Is there a gap in a qutrit chain with the moves 02 ↔ 12, 10 ↔ 11 and 20 ↔ 21?

Each site of an infinite chain has the states |0⟩, |1⟩, |2⟩, and H = Σhᵢ, where hᵢ acts on 2 consecutive sites as P₁ + P₂ + 2P₃ + P₄, with orthogonal projectors on
P₁: |02⟩ − |12⟩
P₂: |10⟩ − |11⟩
P₃: |20⟩ − 2|21⟩
P₄: the span of |01⟩, |22⟩
Bound Δ, the infimum of the positive spectrum over all finite defects and domain walls between zero-energy states.

All bounds are rounded outwards (lower ones down, upper ones up). The percentage width comes from the printed bounds, as does the percentage after “at least”, which is rounded down.

The moves conserve the count N(2). Up to period 3, the repeating pattern on which no term acts is 0.

Upper bounds. H maps a finite defect in such patterns only to other shapes and positions of it, and any positive level among these is at least Δ. A search of hundreds of defects for low levels gave this example:
- …000 2 000… reaches more than 1000 shapes. Keeping 3, 10, 40, 200, 1000 of them, always adding the narrowest neighbour (widths up to 2, 4, 6, 9, 11), and minimizing ⟨H²⟩/⟨H⟩, which ignores zero modes, gives Δ ≤ 0.812, 0.361, 0.359, 0.359, 0.359.

On 3 sites, h₁+h₂ splits the strings on which it acts into connected classes:
001: 1
002 012: [[1,−1], [−1,3]]/2, characteristic polynomial 2x² − 4x + 1, eigenvalues (2 − √2)/2, (2 + √2)/2
010 011 (and 1 more with this spectrum): [[3,−1], [−1,3]]/2, eigenvalues 1, 2
020 021 120 121: [[9,−8,−5,0], [−8,21,0,−5], [−5,0,9,−8], [0,−5,−8,21]]/10, eigenvalues 0, 1, 2, 3
100 101 110 111: [[1,0,−1,0], [0,3,0,−1], [−1,0,2,−1], [0,−1,−1,2]]/2, characteristic polynomial 8x⁴ − 32x³ + 40x² − 16x + 1, eigenvalues 0.0761, 0.617, 1.38, 1.92
102 112: [[1,−1], [−1,1]], eigenvalues 0, 2
200 201 210 211: [[4,0,−8,0], [0,14,0,−8], [−8,0,21,−5], [0,−8,−5,21]]/10, characteristic polynomial 25x⁴ − 150x³ + 275x² − 150x + 8, eigenvalues 0.0596, 0.848, 2.15, 2.94
202 212: [[9,−13], [−13,21]]/10, characteristic polynomial 5x² − 15x + 1, eigenvalues (15 − √205)/10, (15 + √205)/10
220 221: [[7,−4], [−4,13]]/5, eigenvalues 1, 3
222: 2

Lower bounds. Let εₘ be the least nonzero level of m consecutive terms with open ends. Terms more than 1 apart commute, so their products are ≥ 0, and ‖h‖ ≤ 2. Squaring the block and adding its translates, as Knabe did, then gives Δ ≥ (mεₘ − 2)/(m − 1), which no length below makes positive. More flexibly, a semidefinite program makes Σᵢⱼhᵢhⱼ/(m − |i − j|) − γΣhᵢ/m + Y⊗1 − 1⊗Y ≥ 0 on the block, where Y acts on the excited states of m − 1 terms, within each class of strings that they connect. Over all translates Y cancels and only distant products are missing, so H² ≥ γH and Δ ≥ γ.
m | largest matrix | εₘ ≥ | in the class of | unknowns in Y | γ | seconds
2 | 4 | 0.0596 | 200 | 5 | fails (≈ −0.65) | 0.02
3 | 8 | 0.0596 | 0200 | 44 | 0.0596 | 0.1
4 | 16 | 0.0596 | 10200 | 223 | 0.207 | 0.2
5 | 32 | 0.0647 | 102000 | 1058 | 0.305 | 0.8
6 | 64 | 0.0651 | 1020000 | 5051 | 0.347 | 29
7 | 128 | 0.0651 | 10200000 | – | not run | 0.4

What mattered at m = 5. Each version of that inequality is limited by a worst block state (uncertified), whose products at distance 0, 1, … add up to about the best γ, in units of its energy. With Y = 0 it has ≈0, ≈0, 36, 64, ≈0% of its energy on successive terms, whereas Y forces equal shares.
version | % of its energy in the leading parts of h | products by distance | γ
Y = 0 | P₁: 64, P₃: 36 | 1.357, −1.607, ≈0, ≈0, ≈0 | none
no products beyond distance 1 | P₁: 68, P₃: 32 | 1.3199, −1.2274 | 0.0925
full | P₁: 67, P₃: 33 | 1.333, −1.233, 0.076, 0.072, 0.057 | 0.305

So 0.347 ≤ Δ ≤ 0.359, a width of 3.3% of the upper bound. The level ε₇ ≤ 0.0652, with ≈0, ≈0, 27, 68, 5, <1, ≈0% of its energy on successive terms, lies at least 81% below Δ: the ends put it inside the bulk gap.